A two-dimensional positive trion: a lower bound from the local energy, built term by term

Particles 1, 2 and 3 move in the xy plane with masses 2.5, 2.5 and 1 and charges 1, 1 and −1, and their centre of mass is at rest. The distances of 1 and 2 from 3 are a and b, and from each other u. Throughout, ∇² stands for Σ∇ᵢ²/mᵢ and ∇f·∇g for Σ∇ᵢf·∇ᵢg/mᵢ, summed over the moving particles. E is the ground-state energy. In units with ħ = 1, in which the Coulomb energy of unit charges at unit distance is 1,
  H = −∇²/2 + V, with V = −1/a − 1/b + 1/u.
A large variational calculation gives E ≈ −1.63789 (computed), and the continuum starts at −10/7. The task is to prove a lower bound without a basis set.

Use Hylleraas's coordinates s = a + b, t = a − b and u. Let p = ab, and let c = (a² + b² − u²)/(2ab) be the cosine of the angle at 3. So V = 1/u − s/p, and the configurations are |t| ≤ u ≤ s. The lowest state is unique and has no nodes, so it is a function of s, t and u that is even in t. With Δ = ∇²,
  |∇s|² = 14/5 + 2c, |∇t|² = 14/5 − 2c, |∇u|² = 4/5, ∇s·∇t = 0, ∇s·∇u = 2s(1 − c)/(5u), ∇t·∇u = 2t(1 + c)/(5u), Δs = 7s/(5p), Δt = −7t/(5p), Δu = 4/(5u).

The local energy of φ = exp(−S) is
  W = Hφ/φ = V + ΔS/2 − |∇S|²/2.
For any state ψ of this form, integration by parts gives ⟨ψ|H − W|ψ⟩ = ∫|∇ψ − ψ∇φ/φ|²/2 ≥ 0, so E ≥ inf W (Barta's inequality). Here S must be finite inside the region. It may have cusps, but no kink across a surface, which would add a delta function to W. W is concave in the coefficients of S, so optimizing them is a convex problem with one constraint for each configuration, and only a few constraints are active. Adding a multiple of f to S changes W at the rate Δf/2 − ∇S·∇f. It can raise the best bound by at most its coefficient times the sum of these rates, weighted by the active constraints' Lagrange multipliers. Limits are for ε → 0⁺. Where W diverges, the constraint is that its leading coefficient is not negative, and the rates are those of that coefficient. The rates use the printed coefficients. Multipliers and optimized values are only computed. The multipliers add up to 1, apart from those where W diverges, and negligible ones are left out. “Proved” means that W ≥ the bound, with its denominators cleared, was verified rigorously for all configurations by Bernstein subdivision. Proved bounds are rounded down, and the gaps and their percentages come from the bounds and E as printed.

Start with S = αs + βu, for which
  W = (2β + 5)/(5u) − 7α²/5 − 2β²/5 − 2αβs(1 − c)/(5u) + (7α − 10)s/(10p) − α²c.
With β = 0 and α = 1.43, E ≥ −5 is proved, which leaves a gap of 3.4 to the computed E.
At the optimum, the active constraints are:
  (1) s = 2/ε, t = 1/ε, u = 1/ε (both far away, in line on the same side of 3): W → −2.4α² − 0.4β², multiplier 1
  (2) s = 1 + ε, t = 1, u = 1 (particle 2 at 3, in line on the same side of 3): εW → 7α/5 − 2, multiplier 4.9

Each new term comes from a scan of simple ones, with constants sized from the variational wave function. Every candidate in turn is added, with all the coefficients roughly optimized, and one is picked by how much of the gap it closes, with a penalty for a long Δf. The other candidates shown are sampled afterwards, favouring those that gain, but leaving out any that beat it or nearly tie. Pairs of the candidates shown are tried too, though some may be skipped. A pair is kept only if it looks clearly better than those tried that include the term picked and have no tiny coefficient. The search also tries dropping a term that it added earlier, or changing any constant in it. These tries are reported only when they are adopted.

Round 1. About 100 candidates are tried for a term γf, including these:
  f = t²/(1 + s), Δf = 4(7 − 5c)/(5(1 + s)) − 14t²/(5p(1 + s)) − 7st²/(5p(1 + s)²) + 4t²(7 + 5c)/(5(1 + s)³).
  f = a²/(3 + a) + b²/(3 + b), Δf = 28/(5(3 + a)) − 7a/(3 + a)² + 14a²/(5(3 + a)³) + 28/(5(3 + b)) − 7b/(3 + b)² + 14b²/(5(3 + b)³).
  f = 1/(3 + s + u), Δf = −4/(5u(3 + s + u)²) − 7s/(5p(3 + s + u)²) + 4(9 + 5c)/(5(3 + s + u)³) + 8s(1 − c)/(5u(3 + s + u)³).
  f = t²/u, Δf = −4t²(1 + 2c)/(5u³) + 4(7 − 5c)/(5u) − 14t²/(5up).
  f = t⁴/s³, Δf = 24t²(7 − 5c)/(5s³) + 24t⁴(7 + 5c)/(5s⁵) − 49t⁴/(5s³p).
  f = t²/s, Δf = 4(7 − 5c)/(5s) + 4t²(7 + 5c)/(5s³) − 21t²/(5sp).
  f = su²/(20 + s² + t²).
With all the coefficients optimized again:
  f | rates at (1), (2) | weighted sum | best γ | bound
  t²/(1 + s) | 1.7, −1.8 | −7.1 | no gain (meaning under about 1% of what is left to gain)
  a²/(3 + a) + b²/(3 + b) | −6.9, 0 | −6.9 | −1.8 | −3.1
  1/(3 + s + u) | 0, −0.056 | −0.27 | no gain
  t²/u | 0, −2.8 | −14 | −0.11 | −3.6
  t⁴/s³ | 1.3, −9.8 | −47 | −0.022 | −4.4
  t²/s | 1.7, −4.2 | −19 | −0.095 | −3.8
  su²/(20 + s² + t²) | 0.82, 0.064 | 1.1 | no gain
Keep a²/(3 + a) + b²/(3 + b), so that S = αs + βu + γ(a²/(3 + a) + b²/(3 + b)).
With γ = −1.8, β = 0.8 and α = 1.6, E ≥ −3.14 is proved, which leaves a gap of 1.5.
At the optimum, the active constraints are:
  (1) s = 1.15, t = 0.84, u = 0.84 (in line on the same side of 3): multiplier 0.91
  (2) s = 1/ε + 0.4, t = 1/ε, u = 1/ε + 0.4 (particle 1 far away, in line on opposite sides of 3): multiplier 0.09
Constraint (2) lies on s = 1/ε + ℓ, t = 1/ε, u = 1/ε + ℓ for some ℓ, where
  W → (7α − 10)/(5ℓ) + 14γ/(5(3 + 0.5ℓ)) − 7γℓ/(4(3 + 0.5ℓ)²) + 7γℓ²/(20(3 + 0.5ℓ)³) − 2(α + β + γ/2 + γℓ/(2(3 + 0.5ℓ)) − γℓ²/(8(3 + 0.5ℓ)²))²/5 − 12(γ/2 − γℓ/(2(3 + 0.5ℓ)) + γℓ²/(8(3 + 0.5ℓ)²))²/5.

Round 2. About 90 candidates are tried for a term δf, including these:
  f = u/(2 + s)², Δf = 4/(5u(2 + s)²) + 8s(c − 1)/(5u(2 + s)³) − 14su/(5p(2 + s)³) + 12u(7 + 5c)/(5(2 + s)⁴).
  f = t⁴/(2 + s)⁴, Δf = 24t²(7 − 5c)/(5(2 + s)⁴) − 28t⁴/(5p(2 + s)⁴) − 28st⁴/(5p(2 + s)⁵) + 8t⁴(7 + 5c)/(2 + s)⁶.
  f = t²/u.
  f = t², Δf = 28/5 − 14t²/(5p) − 4c. It makes ε²W → −8δ²/5 at s = 2/ε, t = 1/ε, u = 1/ε, so δ = 0.
  f = u/(1 + s), Δf = 4/(5u(1 + s)) + 4s(c − 1)/(5u(1 + s)²) − 7su/(5p(1 + s)²) + 4u(7 + 5c)/(5(1 + s)³).
  f = t²/(5 + t²), Δf = 4(7 − 5c)/(5(5 + t²)) − 14t²/(5p(5 + t²)) + 4t²(5c − 7)/(5 + t²)² + 14t⁴/(5p(5 + t²)²) + 16t⁴(7 − 5c)/(5(5 + t²)³).
  f = u³/(1 + s)³, Δf = 36u/(5(1 + s)³) + 36su(c − 1)/(5(1 + s)⁴) − 21su³/(5p(1 + s)⁴) + 24u³(7 + 5c)/(5(1 + s)⁵).
With all the coefficients optimized again:
  f | rates at (1), (2) | weighted sum | best δ | bound
  u/(2 + s)² | 0.14, 0 | 0.13 | 6.4 | −2.43
  t⁴/(2 + s)⁴ | −0.041, 0 | −0.037 | −2.1 | −3.02
  t²/u | −8.5, 1.7 | −7.6 | −0.14 | −2.29
  u/(1 + s) | 0.47, 0 | 0.43 | 1.8 | −2.45
  t²/(5 + t²) | −1.0, 0 | −0.91 | −0.77 | −2.50
  u³/(1 + s)³ | 0.61, 0 | 0.56 | 0.69 | −2.81
Keep t²/u, so that S = αs + βu + γ(a²/(3 + a) + b²/(3 + b)) + δt²/u.
With δ = −0.14, γ = −0.7, β = 0.4 and α = 1.26, E ≥ −2.31 is proved, which leaves a gap of 0.67.
At the optimum, the active constraints are:
  (1) s = 1.47, t = 0.95, u = 1.11 (62° apart as seen from 3): multiplier 0.994
  (2) s = 0.02, t = 0, u = 0.02 (in line on opposite sides of 3): multiplier 0.006
Constraint (2) lies on s = u, t = 0, where
  W = (14α + 2β + 24δ − 15)/(5u) + 28γ/(5(3 + 0.5u)) − 7γu/(2(3 + 0.5u)²) + 7γu²/(10(3 + 0.5u)³) − 2(α + β + γu/(3 + 0.5u) − 0.25γu²/(3 + 0.5u)²)²/5.

Round 3. About 90 candidates are tried for a term ηf, including these:
  f = ln(2 + s − u), Δf = −4/(5u(2 + s − u)) + 7s/(5p(2 + s − u)) − 2(9 + 5c)/(5(2 + s − u)²) + 4s(1 − c)/(5u(2 + s − u)²).
  f = ln(2 + t²), Δf = 4(7 − 5c)/(5(2 + t²)) − 14t²/(5p(2 + t²)) + 8t²(5c − 7)/(5(2 + t²)²).
  f = st²/(3 + s² + t²), Δf = 4s(7 − 5c)/(5(3 + s² + t²)) − 7st²/(5p(3 + s² + t²)) + 8st²(5c − 28)/(5(3 + s² + t²)²) − 14s³t²/(5p(3 + s² + t²)²) + 14st⁴/(5p(3 + s² + t²)²) + 16s³t²(7 + 5c)/(5(3 + s² + t²)³) + 16st⁴(7 − 5c)/(5(3 + s² + t²)³).
  f = 1/(1 + s + u), Δf = −4/(5u(1 + s + u)²) − 7s/(5p(1 + s + u)²) + 4(9 + 5c)/(5(1 + s + u)³) + 8s(1 − c)/(5u(1 + s + u)³).
  f = u²/(s + u), Δf = 4(4s³ − s²u + 3su² − 3t²u − 10u³)/(5(s + u)²(s² − t²)).
With all the coefficients optimized again:
  f | rates at (1), (2) | weighted sum | best η | bound
  ln(2 + s − u) | −0.61, 60 | −0.25 | −0.90 | −2.07
  ln(2 + t²) | −0.88, 2.4 | −0.86 | −0.097 | −2.23
  st²/(3 + s² + t²) | −0.76, 0.032 | −0.76 | −0.26 | −2.15
  1/(1 + s + u) | 0.18, −140 | −0.66 | −0.14 | −2.25
  u²/(s + u) | 0.36, −21 | 0.23 | 1.2 | −2.04
Keep u²/(s + u), so that S = αs + βu + γ(a²/(3 + a) + b²/(3 + b)) + δt²/u + ηu²/(s + u).
With η = 1.3, δ = −0.11, γ = −0.9, β = −0.7 and α = 1.58, E ≥ −2.07 is proved, which leaves a gap of 0.43.
At the optimum, the active constraints are:
  (1) s = 2.01, t = 1.22, u = 1.27 (26° apart as seen from 3): multiplier 0.67
  (2) s = 0.49, t = 0.23, u = 0.49 (in line on opposite sides of 3): multiplier 0.21
  (3) s = 31.63, t = 31.3, u = 31.63 (in line on opposite sides of 3): multiplier 0.12

Round 4. About 90 candidates are tried for a term ζf, including these:
  f = ln(2 + s²), Δf = 4(7 + 5c)/(5(2 + s²)) + 14s²/(5p(2 + s²)) − 8s²(7 + 5c)/(5(2 + s²)²).
  f = u³/s², Δf = 12u(1 + 2c)/(5s²) + 12u³(7 + 5c)/(5s⁴) − 14u³/(5s²p).
  f = ln(0.2 + s − u), Δf = −4/(5u(0.2 + s − u)) + 7s/(5p(0.2 + s − u)) − 2(9 + 5c)/(5(0.2 + s − u)²) + 4s(1 − c)/(5u(0.2 + s − u)²).
  f = u/(5 + s)², Δf = 4/(5u(5 + s)²) + 8s(c − 1)/(5u(5 + s)³) − 14su/(5p(5 + s)³) + 12u(7 + 5c)/(5(5 + s)⁴).
  f = s²/(1 + s), Δf = 4(26s² − 2t² − 10u² + 21s³ + 7s⁴)/(5(1 + s)³(s² − t²)).
  f = t²/(3 + u²), Δf = 4(7 − 5c)/(5(3 + u²)) − 14t²/(5p(3 + u²)) − 16t²(2 + c)/(5(3 + u²)²) + 32t²u²/(5(3 + u²)³).
With all the coefficients optimized again:
  f | rates at (1), (2), (3) | weighted sum | best ζ | bound
  ln(2 + s²) | −1.9, 3.0, 0.21 | −0.62 | −0.20 | −2.00
  u³/s² | 4.1, −13, −9.4 | −1.1 | −0.039 | −2.01
  ln(0.2 + s − u) | −6.1, 33, 21 | 5.4 | 0.0077 | −2.02
  u/(5 + s)² | 0.033, −0.056, −0.0050 | 0.0098 | 1.1 | −2.04
  s²/(1 + s) | −2.09, 3.64, 3.35 | −0.23 | −0.17 | −2.02
  t²/(3 + u²) | −0.63, 1.1, −0.015 | −0.19 | −0.067 | −2.04
Keep ln(2 + s²), so that S = αs + βu + γ(a²/(3 + a) + b²/(3 + b)) + δt²/u + ηu²/(s + u) + ζ ln(2 + s²).
With ζ = −0.2, η = 1.2, δ = −0.12, γ = −0.92, β = −0.7 and α = 1.69, E ≥ −2.01 is proved, which leaves a gap of 0.37.
At the optimum, the active constraints are:
  (1) s = 0.93, t = 0.62, u = 0.93 (in line on opposite sides of 3): multiplier 0.34
  (2) s = 2.28, t = 1.4, u = 1.4 (in line on the same side of 3): multiplier 0.31
  (3) s = 1.47, t = 0.69, u = 0.9 (53° apart as seen from 3): multiplier 0.28
  (4) s = 1/ε + 0.63, t = 1/ε, u = 1/ε (particle 1 far away, in line on the same side of 3): multiplier 0.07
Constraint (4) lies on s = 1/ε + ℓ, t = 1/ε, u = 1/ε for some ℓ, where
  W → (28α − 56δ − 7η − 40)/(20ℓ) + 14γ/(5(3 + 0.5ℓ)) − 7γℓ/(4(3 + 0.5ℓ)²) + 7γℓ²/(20(3 + 0.5ℓ)³) − 2(β + γ/2 + δ + 3η/4 − γℓ/(2(3 + 0.5ℓ)) + γℓ²/(8(3 + 0.5ℓ)²))²/5 − 12(α + γ/2 − η/4 + γℓ/(2(3 + 0.5ℓ)) − γℓ²/(8(3 + 0.5ℓ)²))²/5.

Round 5. About 90 candidates are tried for a term κf, including these:
  f = ln(0.5 + u), Δf = 8/(5u(1 + 2u)²).
  f = st²/(3 + s² + t²).
  f = ln(0.5 + t²), Δf = 4(7 − 5c)/(5(0.5 + t²)) − 14t²/(5p(0.5 + t²)) + 8t²(5c − 7)/(5(0.5 + t²)²).
  f = s²/(5 + s), Δf = 4(7 + 5c)/(5(5 + s)) + 14s²/(5p(5 + s)) − 8s(7 + 5c)/(5(5 + s)²) − 7s³/(5p(5 + s)²) + 4s²(7 + 5c)/(5(5 + s)³).
With all the coefficients optimized again:
  f | rates at (1), (2), (3), (4) | weighted sum | best κ | bound
  ln(0.5 + u) | −0.62, 0.15, −0.042, 0 | −0.18 | −0.47 | −1.93
  st²/(3 + s² + t²) | 0.26, −0.66, −0.15, −0.99 | −0.23 | −0.25 | −1.96
  ln(0.5 + t²) | −2.4, −1.3, −0.99, 0 | −1.5 | −0.0082 | −1.99
  s²/(5 + s) | 1.4, −1.2, −0.38, −1.8 | −0.13 | −0.12 | −1.99
Keep ln(0.5 + u), so that S = αs + βu + γ(a²/(3 + a) + b²/(3 + b)) + δt²/u + ηu²/(s + u) + ζ ln(2 + s²) + κ ln(0.5 + u).
With κ = −0.5, ζ = −0.2, η = 1.2, δ = −0.128, γ = −0.9, β = −0.48 and α = 1.675, E ≥ −1.94 is proved, which leaves a gap of 0.30.
At the optimum, the active constraints are:
  (1) s = 1.56, t = 0.73, u = 0.89 (43° apart as seen from 3): multiplier 0.48
  (2) s = 1.4, t = 1.1, u = 1.4 (in line on opposite sides of 3): multiplier 0.26
  (3) s = 1/ε + 0.7, t = 1/ε, u = 1/ε (particle 1 far away, in line on the same side of 3): multiplier 0.15
  (4) s = 1/ε + 0.68, t = 1/ε, u = 1/ε + 0.51 (particle 1 far away, 120° apart as seen from 3): multiplier 0.11
  (5) s = ε, t = 0, u = ε (both at 3, in line on opposite sides of 3): εW → 2.8α + 0.4β + 4.8δ − 0.4η + 0.8κ − 3, multiplier 0.079

Round 6. About 90 candidates are tried for a term νf, including these:
  f = u/(5 + s), Δf = 4/(5u(5 + s)) + 4s(c − 1)/(5u(5 + s)²) − 7su/(5p(5 + s)²) + 4u(7 + 5c)/(5(5 + s)³).
  f = t²/(5 + s), Δf = 4(7 − 5c)/(5(5 + s)) − 14t²/(5p(5 + s)) − 7st²/(5p(5 + s)²) + 4t²(7 + 5c)/(5(5 + s)³).
  f = u³/s².
  f = st²/(3 + s² + t²).
  f = ln(0.5 + t²).
  f = u/(2 + s), Δf = 4/(5u(2 + s)) + 4s(c − 1)/(5u(2 + s)²) − 7su/(5p(2 + s)²) + 4u(7 + 5c)/(5(2 + s)³).
  f = t²/(0.5 + u), Δf = 4(7 − 5c)/(5(0.5 + u)) − 14t²/(5p(0.5 + u)) − 4t²(3 + 2c)/(5u(0.5 + u)²) + 8t²/(5(0.5 + u)³).
With all the coefficients optimized again:
  f | rates at (1), (2), (3), (4), (5) | weighted sum | best ν | bound
  u/(5 + s) | 0.125, −0.267, 0, 0, 0.08 | −0.0031 | no gain
  t²/(5 + s) | 0.10, −0.15, −1.9, 0.15, 0 | −0.26 | no gain
  u³/s² | 3.42, −10.6, 4.19, −2.90, −4.4 | −1.2 | −0.016 | −1.912
  st²/(3 + s² + t²) | −0.18, −0.47, −0.97, 0.092, 0 | −0.34 | −0.30 | −1.869
  ln(0.5 + t²) | −0.92, −4.1, 0, 0, 0 | −1.5 | −0.0092 | −1.916
  u/(2 + s) | 0.353, −0.756, 0, 0, 0.2 | −0.011 | no gain
  t²/(0.5 + u) | −0.080, 0.28, −3.9, 1.2, 0 | −0.42 | −0.13 | −1.896
Keep st²/(3 + s² + t²), so that S = αs + βu + γ(a²/(3 + a) + b²/(3 + b)) + δt²/u + ηu²/(s + u) + ζ ln(2 + s²) + κ ln(0.5 + u) + νst²/(3 + s² + t²).
With ν = −0.3, κ = −0.6, ζ = −0.18, η = 0.95, δ = −0.084, γ = −0.81, β = −0.3 and α = 1.566, E ≥ −1.88 is proved, which leaves a gap of 0.24.
A further scan has too few forms of term left, so stop here.

In all, S = 1.566s − 0.3u − 0.81(a²/(3 + a) + b²/(3 + b)) − 0.084t²/u + 0.95u²/(s + u) − 0.18 ln(2 + s²) − 0.6 ln(0.5 + u) − 0.3st²/(3 + s² + t²)
gives E ≥ −1.88. The gap is 7.2% of the first one, and 120% of the binding energy. Optimized, all the terms give −1.87, and leaving out one that was added earlier would give:
  without a²/(3 + a) + b²/(3 + b): −3.01
  without t²/u: −1.99
  without u²/(s + u): −2.05
  without ln(2 + s²): −1.97
  without ln(0.5 + u): −1.96